CH₃ torsion in difluoro(ethyl)borane: the A–E splitting

The CH₃ group of difluoro(ethyl)borane (SMILES CCB(F)F), with the dihedral F–B–C–C near 5°, turns about its C–C bond. In cm⁻¹, on 2π-periodic functions,

H = −5.56 d²/dφ² + V, V = 842(1 − cos 3φ)/2 + 7(1 − cos 6φ)/2.

V was fitted to MP2/def2-TZVP energies along a relaxed scan, and F = 5.56 comes from the reduced moment of inertia; the rounded numbers define H.

H mixes the waves exp(imφ) only within a class of m modulo 3. Let E_A and E_E be the lowest levels for m ≡ 0 and m ≡ 1, and bound δ = E_E − E_A. All claims are about this model, not about experiment.

Bounds, including derived ones, are rounded outwards (lower ones down, upper ones up). Widths, ratios and the difference of two Ritz values come from the printed numbers.

With c = cos 3φ, V = 428 − 421c − 7c² ≥ 0. The positive function exp(bc) has local energy Hψ/ψ = V + 50.04(bc − b²(1 − c²)). At b = 1.95 that is 237.7229 − 323.422c + 183.2771c², least at c = 0.882, so by Barta's inequality both levels are at least 95.04.

In plane waves the diagonal is 5.56m² + 424.5, and m is coupled to m ± 3 by −210.5 and to m ± 6 by −1.75. For E_E keep the 5 waves m = −5, −2, 1, 4, 7, whose diagonal entries are 563.5, 446.74, 430.06, 513.46, 696.94. The lowest eigenvector of this block is about (0.264, 0.567, 0.644, 0.415, 0.150), and gives E_E ≤ 108.1.

Since V ≥ 0 and E_E ≤ 108.1, on the omitted waves H − E_E is at least the diagonal matrix 5.56m² − 108.1, which is 247.74 at m = −8, 447.9 at m = 10, 564.66 at m = −11 and 831.54 at m = 13, and larger beyond. Eliminating them (a Schur complement) therefore takes at most Σₘ H_am H_mb/(5.56m² − 108.1) from the block, as a matrix in a and b. The corners lose 210.5²/247.74 + 1.75²/564.66 = 178.86 at m = −5 and 210.5²/447.9 + 1.75²/831.54 = 98.933 at m = 7; the off-diagonal entries beside them lose 1.49 and 0.822, and the diagonal loses 0.0124 at m = −2 and 0.00684 at m = 4. With 85.1 subtracted from its diagonal, the lowered block has the positive pivots 299.5, 211.6, 133.1, 89.80, 2.4. So E_E ≥ 85.1.

Keeping more waves of least |m| in each class gives (fewer than 3 do not bound δ, and are left out):

waves | E_A | E_E | δ | width/final δ | time
3 | [−512, 150] | ≤ 154.0 | no bound | – | 6 ms
5 | [92.5, 106.6] | [85.1, 108.1] | [−22, 16] | 290000 | 20 ms
7 | [100.59, 101.17] | [100.39, 101.36] | [−0.8, 0.8] | 12000 | 30 ms
9 | [100.804, 100.819] | [100.800, 100.828] | [−0.019, 0.024] | 320 | 50 ms
11 | [100.80795, 100.80816] | [100.80803, 100.80849] | [−0.00013, 0.00054] | 5.0 | 70 ms
13 | [100.8079962, 100.8079979] | [100.8081288, 100.8081333] | [0.0001309, 0.0001371] | 0.047 | 90 ms
15 | [100.8079964768, 100.8079964858] | [100.808129569, 100.808129597] | [0.000133083, 0.000133121] | 0.00029 | 100 ms
17 | [100.8079964779, 100.8079964780] | [100.8081295729, 100.8081295731] | [0.0001330949, 0.0001330952] | 2.3×10⁻⁶ | 100 ms

With 3 waves the omitted floor, 139 at |m| = 5, is not above the rounded upper bound 154, so E_E has no Schur bound. Barta's bound misses E_A by 5.8, or 44000 times δ, and the Schur bound overtakes it with 7 waves. The two levels' brackets separate with 13 waves. The difference of two Ritz values is no bound: with 11 waves it is 0.00033. For difluoro(ethyl)borane the splitting is 3.9900 to 3.9901 MHz, 2.39×10⁻⁵ of the free rotor's value 5.56 cm⁻¹.

Changing one thing at a time:

change | waves | E_A | δ | lower end/0.0001330949
CD₃ (F = 2.9) | 21 | [73.523, 73.524] | [2.019×10⁻⁷, 2.020×10⁻⁷] | 0.00152
CT₃ (F = 2.02) | 25 | [61.617, 61.618] | [2.009×10⁻⁹, 2.010×10⁻⁹] | 1.51×10⁻⁵
cos 6φ term dropped | 17 | [99.399, 99.400] | [0.000140694, 0.000140695] | 1.06
coefficient 842 lowered to 720 | 15 | [93.162, 93.163] | [0.0004041, 0.0004043] | 3.04
coefficient 842 raised to 970 | 17 | [108.26, 108.27] | [4.470×10⁻⁵, 4.471×10⁻⁵] | 0.336

Without the term in cos 6φ H is Mathieu's operator with q = 842/50.04 ≈ 16.8265. The deep-well formula 300.24·√(2/π)·q^(3/4)·exp(−4√q) gives 0.0001489, which is 1.06 times the certified 0.000140694.

Gaps and ratios use the printed bounds unless stated. Intermediate decimals and uncertified values are each rounded from full precision. The final splitting is the row with 17 waves.